Planar squeezing of a spin 20: bounds from sums of squares

How closely can a spin have both S_x = 19 and S_y = 0? The mean of (S_x − 19)² + 0.25 S_y² is that of H + 361. On the 41 states of S = 20, with [S_x, S_y] = iS_z,
H = S_x² + 0.25 S_y² − 38 S_x.
Bound the lowest eigenvalue E.

Bounds are rounded outwards (lower ones down, upper ones up). Gaps and percentages come from the printed numbers, unless stated otherwise.

A coherent state along the unit vector n has ⟨S_x²⟩ = 390 n_x² + 10, so ⟨H⟩ = 390 n_x² + 97.5 n_y² − 760 n_x + 12.5. At n = (√0.9516, 0, 0.22), E ≤ −357.75. At the unrounded minimum the curvatures of ⟨H⟩/S are 1.974 and 9.750, so harmonic fluctuations would lower its −357.756 by (√9.750 − √1.974)²/4, to −358.493 (uncertified). With m the projection on the unrounded best n, the states m = 19 and 18 lie 5.86 and 13.3 above m = 20, and |⟨20|H|18⟩| ≈ 2.78. Mixing m ≥ 18 gives E ≤ −358.338, m ≥ 16 gives E ≤ −358.599, m ≥ 12 gives E ≤ −358.932 and m ≥ 4 gives E ≤ −358.973.

Berezin–Lieb. H is an integral over coherent-state projectors, which resolve the identity, of a function found by S_x → 21 n_x and S_x² → 21·21.5 n_x² − 10.5. So E is at least that function's minimum on the sphere. The function is 451.5 n_x² + 112.875 n_y² − 798 n_x − 13.125. Completing squares, E ≥ −13.125 − 399²/451.5 ≥ −365.73.

Real squares. No multiple of the Casimir S_x² + S_y² + S_z² = 420 is needed. Completing each square, E ≥ 0 − 19² ≥ −361.00. Equality would need the sharp values S_x = 19 and S_y = 0, against ΔS_y ΔS_z ≥ |⟨S_x⟩|/2 = 9.5.

Complex squares are positive too, and bring in the commutators:
A = 1.006 S_x − 18.9805, A†A = 1.012036 S_x² − 38.188766 S_x + 360.25938025,
B = 0.006 S_z − 0.039 iS_y, B†B = 0.001521 S_y² + 0.000036 S_z² − 0.000234 S_x.
With 0.006 times the Casimir,
H + 2.52 = 1.006 S_x² + 0.256 S_y² + 0.006 S_z² − 38 S_x = A†A/1.006 + B†B/0.006 + r S_y² − 18.9805²/1.006,
where r = 0.256 − 0.039²/0.006 ≈ 0.0025 > 0. So E ≥ −2.52 − 18.9805²/1.006 ≥ −360.64.

Diagonalization gives E ≤ −358.97351, which is about 1.22 below the best coherent state's −357.756. Gaps are shares of that 1.22. The ground state's unrounded moments give ⟨A†A/1.006⟩ ≈ 1.4, ⟨B†B/0.006⟩ ≈ 0.30 and ⟨r S_y²⟩ ≈ 0.0087. The harmonic estimate is too high by 39%. The best sums of squares of polynomials of degree d in the spin give these bounds, beside the (uncertified) moments of their dual solutions. Each row has its own certificate, which isn't printed, so d = 1 can beat the rounded squares above.
d | operators | E ≥ | gap | ⟨S_x²⟩ | ⟨S_y²⟩ | ⟨S_z²⟩ | ⟨S_x⟩ | time
1 | 4 | −360.62702 | 136% | 356.10 | 1.42 | 62.48 | 18.87 | 20 ms
2 | 9 | −358.97723 | 0.30% | 385.93 | 3.45 | 30.62 | 19.63 | 70 ms
3 | 16 | −358.97356 | 0.0041% | 386.11 | 3.47 | 30.42 | 19.63 | 0.2 s
exact | – | −358.97352 | – | 386.11 | 3.47 | 30.42 | 19.63 | –

For other spins, with the linear terms multiplied by S/20, the energy, that scale and each method's gap are below. The row S = 20 uses the figures above, and the others unrounded ones.
S | E ≤ | scale | Berezin–Lieb | real squares | d = 1 | d = 2
5 | −22.01 | 0.141 | 1816% | 388% | 257% | ≤0.01%
10 | −89.22 | 0.475 | 837% | 216% | 158% | 0.048%
20 | −358.97 | 1.22 | 554% | 166% | 136% | 0.30%
40 | −1439.49 | 2.21 | 576% | 204% | 183% | 3.1%
80 | −5765.04 | 2.72 | 962% | 403% | 384% | 36%